The Hartree–Fock weight in CuCN, from energy moments

CuCN is linear, in the order Cu–C–N along z. It has Cu–C = 1.84 Å and C–N = 1.17 Å. Ĥ is the Coulomb Hamiltonian of 8 electrons (34 more are frozen) in 8 orbitals: 10σ² 11σ² 4π⁴ of Hartree–Fock (RHF) in def2-TZVP, and the span of their 4 most occupied MP2 natural virtuals. Its rounded integrals define a finite-basis problem, not the continuum one. Energies are in mEh, with totals counted from E(RHF) = −1731.275 Eh. The Fock levels are 10σ −531 (60% on N), 11σ −444, 4π −411 (54% on N), 5π 372 (54% on C), 12σ 531 and 13σ 1135. Percentages are uncertified weights of orbitals on atoms and, below, of vectors in excitations i → a of the RHF determinant (only the largest are listed).

ψ is the lowest of 492 ¹A₁ states (in C₂v), with energy E₀. Bound w = |⟨Φ|ψ⟩|², for the RHF determinant Φ, from its Lanczos coefficients a_k (diagonal) and b_k, which encode its energy moments, and a sharp floor under the second level. Bounds are rounded outwards. Widths are taken from the printed bounds; other table entries, intermediate steps and diagnostics use unrounded values.

As exceptions, (V/D)², the share of the variance and the share of the slack come from the printed numbers.

The second ¹A₁ level (98% 4π → 5π), rounded down, is β = 306. A verified Cholesky factorization of Ĥ − β plus a rank-one term proves that only ψ lies below it (this step needs the whole matrix, and is not timed below). So w is Φ's whole weight below 306. These are the heaviest excitations in ψ, each with the norm V and mean energy D of its part of ĤΦ, and the first-order weight (V/D)² (all uncertified):
excitation | coupling V | energy D | (V/D)² | weight in ψ
4π² → 5π² | 309 | 1325 | 0.054 | 0.045
11σ 4π → 5π 13σ | 183 | 2104 | 0.0076 | 0.0041
10σ 4π → 5π 13σ | 173 | 2167 | 0.0064 | 0.0035
10σ 4π → 5π 12σ | 85 | 1558 | 0.0030 | 0.0018
11σ² → 12σ² | 56 | 1399 | 0.0016 | 0.0014

Their V² make up 88% of the variance, b₁² = 439.16². With a₁ = 0, Cantelli's inequality gives w ≥ 306²/(306² + 439.16²) ≈ 0.326. Next, a₂ = 2053.20, so the Ritz values are 1026.6 ∓ √(1026.6² + 439.16²) = −89.99 and 2143.19. As E₀ is below the first, averaging (Ĥ − 2143.19)² in Φ gives w ≤ (439.16² + 2143.19²)/2233.18² ≈ 0.960 (Gauss). For the other side, the pivots of the Lanczos matrix minus β start from d₁ = −306, with d₂ = 2053.20 − 306 + 439.16²/306 = 2377.5. Closing the chain with a* = β + b₂²/d₂ = 306 + 868.89²/2377.5 = 623.5 makes β an eigenvalue, with the levels −155.6, 306 and 2526.3 (Gauss–Radau) and the lowest eigenvector (1, −0.3542, 0.3950). No spectrum with these moments has less weight below β (Chebyshev–Markov–Stieltjes), so w ≥ 1/(1 + 0.3542² + 0.3950²) ≈ 0.780.

Repeating this for 9 steps (2 ms to find a_k and b_k), the lowest levels also enclose E₀ (Lehmann, Ritz). The last column uses the uncertified w = 0.93694:
k | a_k | b_k | d_k | a* | E₀ ≥ | E₀ ≤ | w ≥ | w ≤ | width/(1 − w)
1 | 0 | 439 | −306 | −324 | −630.3 | 0 | 0.326 | 1 | 11
2 | 2053 | 869 | 2377 | 624 | −155.6 | −89.9 | 0.780 | 0.960 | 2.9
3 | 2917 | 1271 | 2293 | 1010 | −113.9 | −101.2 | 0.898 | 0.946 | 0.76
4 | 2991 | 1330 | 1980 | 1200 | −107.2 | −103.9 | 0.925 | 0.940 | 0.24
5 | 3753 | 1571 | 2554 | 1272 | −105.36 | −104.56 | 0.9337 | 0.9381 | 0.070
6 | 3549 | 1838 | 2277 | 1789 | −105.01 | −104.73 | 0.9357 | 0.9375 | 0.029
7 | 3924 | 1755 | 2135 | 1749 | −104.894 | −104.798 | 0.93647 | 0.93716 | 0.011
8 | 3643 | 1357 | 1894 | 1278 | −104.854 | −104.826 | 0.93676 | 0.93700 | 0.0038
9 | 3611 | 1360 | 2333 | 1099 | −104.8390 | −104.8324 | 0.936888 | 0.936949 | 0.00097

At k = 3, 81% of the slack is in the lower bound, whose spectrum puts 0.059 at 306. The true second level has no weight, and the heaviest excited levels have 0.0052 at 580 (94% 4π² → 5π²), 0.019 at 1114 (62% 4π² → 5π²) and 0.0038 at 1928 (15% 11σ² 4π → 5π 12σ²), uncertified. Lowering β to 101 or −23 would leave w ≥ 0.802 or 0.450. Knowing E₀ = −104.83 would give Eckart's w ≥ 306/410.83 ≈ 0.744, and Gordon's w ≤ 1/(1 + (104.83/439.16)²) ≈ 0.947, and then [0.913, 0.940] at k = 2, [0.9316, 0.9376] at k = 3 and [0.9357, 0.9372] at k = 4.

Varying Cu–C, with new orbitals each time:
Cu–C | b₁ | a₂ | b₂ | β | w ≥ (Cantelli) | w at k = 2 | w later | heaviest excitation
1.60 Å | 442 | 2031 | 873 | 291 | 0.302 | [0.763, 0.959] | [0.9312, 0.9358] at k = 5 | 4.4% 4π² → 5π²
1.84 Å | 439 | 2053 | 869 | 306 | 0.326 | [0.780, 0.960] | [0.9337, 0.9381] at k = 5 | 4.5% 4π² → 5π²
2.00 Å | 440 | 2053 | 874 | 309 | 0.330 | [0.780, 0.960] | [0.9334, 0.9378] at k = 5 | 4.6% 4π² → 5π²
2.20 Å | 447 | 2048 | 888 | 305 | 0.317 | [0.769, 0.959] | [0.9305, 0.9353] at k = 5 | 4.6% 4π² → 5π²